Moment hierarchy for a compass-type model on a six-coordinated tetragonal net, K = (1, 0.4)

Spins 1/2 with Pauli matrices σ = (X, Y, Z) sit on an infinite six-coordinated tetragonal net. Its 3D cell has four sites (A1 to A4), and A3(0,−1,0) is A3 shifted by (0,−1,0) cells. Each cell's twelve bonds form two symmetry classes:
class 1, K₁ = 1: x-bonds A1–A2, A1–A3(0,−1,0), A2–A4(0,−1,0), A3–A4; y-bonds A1–A2(−1,1,1), A1–A3, A2–A4, A3–A4(−1,1,1) (making sheets)
class 2, K₂ = 0.4: z-bonds A1–A2(0,0,1), A1–A3(0,0,1), A2–A4(−1,0,0), A3–A4(−1,0,0) (making squares)
H = Σ K σᵞᵢσᵞⱼ counts each bond once. Here γ is the bond's own axis. Bound the ground-state energy per site, e.

Bounds and proved ranges are rounded outwards (lower ends down, upper ends up). Gaps and percentages come from the printed numbers.

Let k₁, k₂ be the means of ⟨σᵞσᵞ⟩ over each class. Then e = 2k₁ + 0.4 k₂. A symmetry that permutes the bonds' axes permutes X, Y and Z with them, by a rotation that includes time reversal if the permutation is odd. Squares give a first bound. Products are symmetrized, so that anticommuting strings cancel, and a string outside H is bounded by ±1.
Call A1 site 0 and A2, A3(0,−1,0), A3, A2(−1,1,1), A2(0,0,1), A3(0,0,1) sites 1 to 6, with T₁ = X₀X₁+X₀X₂+Y₀Y₃+Y₀Y₄ and T₂ = Z₀Z₅+Z₀Z₆. For V = 2.9 + T₁ + 0.4 T₂,
  0 ≤ V² = 8.41 + 5.8 T₁ + 2.32 T₂ + T₁² + 0.8 T₁T₂ + 0.16 T₂².
On average T₁ = 4k₁, T₂ = 2k₂, T₁² ≤ 8, T₁T₂ = 0 and T₂² ≤ 4, so 23.2 k₁ + 4.64 k₂ ≥ −17.05.
Multiplying by 5/58 gives e ≥ −1.4699.

Any state bounds e from above. These repeat a unit along the given cell vectors, perhaps with commuting or disjoint gates on top, so that interval arithmetic can evaluate them on the infinite lattice.
optimized unit | repeated by | e ≤
four unentangled spins | (1,0,0) (0,1,0) (0,0,1) | −1 + 10⁻⁶
four spins with 12 commuting gates exp(−iθSᶻSᶻ), one a bond, in local axes | (1,0,0) (0,1,0) (0,0,1) | −1.1386
one 16-site and one 8-site cluster | (1,0,1) (1,−1,−2) (0,2,0) | −1.1312
one 16-site cluster joined by three 4-site gates | (1,0,0) (1,−2,0) (0,1,2) | −1.1352

The matrix ⟨P†Q⟩ over any list of operators is positive semidefinite in every state. A ground state averaged over symmetries keeps its energy, so entries can be equated under translations and 8 point operations, and many vanish or coincide by spin symmetries and time reversal. Optimizing over the remaining entries, or moments, is a semidefinite program, whose dual certificate is verified in interval arithmetic. The list is centred on A1, with 1 included, and reach is the sum of an operator's sites' distances from the centre, in bonds. For example, with A1, A2, A3, A2(0,0,1) as sites 0 to 3, the matrix's real part includes
P \ Q | X₀ | X₁ | iY₀Z₃ | iZ₀Y₂
X₀ | 1 | k₁ | −k₂ | k₁
X₁ | k₁ | 1 | 0 | 0
iY₀Z₃ | −k₂ | 0 | 1 | 0
iZ₀Y₂ | k₁ | 0 | 0 | 1

rung | operators added (how many) | moments | e ≥ | relative gap to −1.1386 | uncertified k₁, k₂ | seconds
1 | X, Y, Z to reach 1 (21); H's own bond strings to reach 1 (6) | 5 | −1.4697 | 29% | −0.68, −0.27 | <0.1
2 | X, Y, Z to reach 3 (219); H's own bond strings to reach 5 (126) | 629 | −1.4697 | 29% | −0.68, −0.27 | 0.4
3 | other Pauli strings on bonds to reach 3 (288) | 736 | −1.2791 | 12% | −0.61, −0.15 | 0.4
4 | products of spins two steps apart to reach 2 (315) | 1214 | −1.2628 | 11% | −0.60, −0.13 | 0.9
5 | three-spin products to reach 2 (405) | 1290 | −1.2505 | 9.8% | −0.60, −0.14 | 1
6 | other Pauli strings on bonds to reach 7 (2496); three-spin products to reach 4 (1566) | 4233 | −1.2320 | 8.2% | −0.59, −0.13 | 18
Three-spin products live on connected triples.

Starting from rung 5's −1.2505, each group of operators is either dropped or extended by one shell, and the extensions' gains were used to choose rung 6:
operators | e ≥ if dropped | next reach (how many) | moments | e ≥ if extended
X, Y, Z | −1.2514 | 4 (465) | 1630 | −1.2505
H's own bond strings | −1.2617 | 7 (312) | 2545 | −1.2409
other Pauli strings on bonds | −1.2514 | 5 (1008) | 1766 | −1.2443
products of spins two steps apart | −1.2552 | 4 (1773) | 2848 | −1.2412
three-spin products | −1.2628 | 3 (1215) | 1500 | −1.2374
Dropping three-spin products costs most, 0.0123 or 11% of that rung's gap. Of the extensions that were run, that of three-spin products gains most, 0.0131 or 12% of that rung's gap. Adding other Pauli strings on bonds gained 0.1906 at first, but only 0.0009 of that is lost by dropping them now.

Rung 6 raises the −1.4699 worked out above to −1.2320, with a separate certificate that isn't printed. So −1.2320 ≤ e ≤ −1.1386, which is 0.1386 to 0.2320 below the unentangled state's −1. Diagonalizing 16 sites with periods (1,0,1) (1,0,−1) (1,−2,−1) gives an uncertified −1.2435, which the lower bound rules out for the infinite lattice. Minimizing and maximizing a mean under rung 5 and e ≤ −1.1386 bounds it too.
symmetry-averaged mean | rung 6, uncertified | best trial state | proved range
k₁ | −0.590 | −0.552 | −0.612 to −0.475
k₂ | −0.132 | −0.088 | −0.471 to 0.140

At other values of K₂, rung 5 and a state with commuting gates, its repeating unit and angles chosen afresh for each row, give these bounds, beside the rung's uncertified means:
K₂ | e ≥ | e ≤ | relative gap | k₁ | k₂
−0.2 | −1.2300 | −1.1255 | 9.3% | −0.61 | 0.07
0 | −1.2234 | −1.1211 | 9.1% | −0.61 | 0.00
0.2 | −1.2300 | −1.1255 | 9.3% | −0.61 | −0.07
0.6 | −1.2867 | −1.1604 | 11% | −0.58 | −0.23
0.8 | −1.3420 | −1.1905 | 13% | −0.54 | −0.33
1.2 | −1.5275 | −1.3955 | 9.5% | −0.40 | −0.60